The scattering parameter of the potential 1/(r(1 + r⁴)) in two dimensions, |m| = 1, bounded by its Born series

In the continuum in two dimensions, H = −∇² + g v(r) (ħ = 1, mass ½), with v(r) = 1/(r(1 + r⁴)). At zero energy and |m| = 1 the radial function R approaches r − a/r. How tightly do N Born terms confine a at g = 100 and g = −3.4, and what changes with v divided by 1 + r²?

Bounds are rounded outwards (lower ones down, upper ones up), as is the limit on the eigenvalues x, but coefficients in formulas go to the nearest. Percentages, except shares of μ, come from the printed numbers.

In the Born series a = m₀g − m₁g² + m₂g³ − …, each order inserts v and the zero-energy Green function min(r, s)/(2 max(r, s)) once more. Piecewise Taylor polynomials enclose these nested integrals in 5.1 s:

m₀ = ∫ r³ v dr/2 ≈ 0.5553604
m₁ ≈ 0.07943374, m₂ ≈ 0.01939725, m₃ ≈ 0.005083824, m₄ ≈ 0.001356067, m₅ ≈ 0.0003635995, m₆ ≈ 0.00009765082

These are moments of a positive measure μ on the eigenvalues x of the Birman–Schwinger kernel K = √v (−∇²)⁻¹ √v, and a = ∫ g dμ/(1 + gx). Here Tr K ≈ 0.55536 and Tr K³ ≈ 0.020287, which exceeds each x³, so 0 < x < 1/3.6. For g > −3.6, Jensen's inequality for dμ shows that 0.555360g/(1 + 0.143031g) is below a for repulsion and above it for attraction. For x dμ it gives a ≤ 0.555360g − 0.0794337g²/(1 + 0.244194g). For (1 − 3.6x)dμ, whose mean is (m₁ − 3.6m₂)/(m₀ − 3.6m₁) ≈ 0.0356485, it gives a ≥ 0.309062g/(1 + 0.0356485g) + 0.246298g/(1 + 5g/18). With m₀m₂ − m₁² ≈ 0.0044627, m₀m₃ − m₁m₂ ≈ 0.0012826 and m₁m₃ − m₂² ≈ 0.000027574, the two-point Gauss rule sharpens the first formula to (0.555360g + 0.0801726g²)/(1 + 0.287392g + 0.00617871g²). Decimals are shown rounded, while these formulas, the Born sums and the bounds use unrounded ones. The tables use such rules for N moments, fixing nodes at the ends of the range as needed (Radau, Lobatto), and gaps are relative to a as found by direct integration.

At g = 100 the series diverges, its radius being below m₀/m₁ ≈ 6.991:
N | Born sum | lower | upper | gap
1 | 55.54 | 1.9 | 55.6 | 364%
2 | −738.8 | 3.6 | 28.0 | 165%
3 | 18660 | 7.6 | 24.3 | 113%
4 | −489700 | 9.3 | 20.5 | 76%
5 | 1.307×10⁷ | 10.3 | 17.5 | 49%
6 | −3.505×10⁸ | 13.1 | 17.2 | 28%
7 | 9.415×10⁹ | 13.2 | 15.41 | 15%
Direct integration (uncertified) gives 14.75, so the upper bound has 51% of the slack at N = 4.

At g = −3.4 the sector has no bound state, since 3.4 < 3.6:
N | Born sum | lower | upper | gap
1 | −1.888 | −34.0 | −1.8 | 283%
2 | −2.806 | −18.5 | −3.6 | 131%
3 | −3.569 | −16.3 | −7.2 | 80%
4 | −4.248 | −15.4 | −10.1 | 47%
5 | −4.864 | −14.5 | −11.22 | 29%
6 | −5.426 | −12.7 | −11.362 | 12%
7 | −5.939 | −11.58 | −11.37688 | 1.8%
Direct integration (uncertified) gives −11.37786, so the four-term sum misses by 63% and the Gauss rule by 11%.

With v divided by 1 + r²:
m₀ = ∫ r³ v dr/2 ≈ 0.1626613
m₁ ≈ 0.02128801, m₂ ≈ 0.003729331, m₃ ≈ 0.0006905426
Now Tr K ≈ 0.39270 and Tr K² ≈ 0.042137, so 0 < x < 1/4.8. For g > −4.8, 0.0827154g/(1 + 0.0560068g) + 0.0799459g/(1 + 5g/24) ≤ a ≤ 0.162661g − 0.0212880g²/(1 + 0.175185g). At g = 100 that is 1.61 ≤ a ≤ 4.78, around the integrated 2.65, a gap of 120% instead of 113%. The Gauss rule (0.162661g + 0.0136262g²)/(1 + 0.214643g + 0.00516411g²) gives a ≥ 2.05. Numerically, the largest x is 1/5.280 instead of 1/3.721, and its share of μ 62% instead of 47%.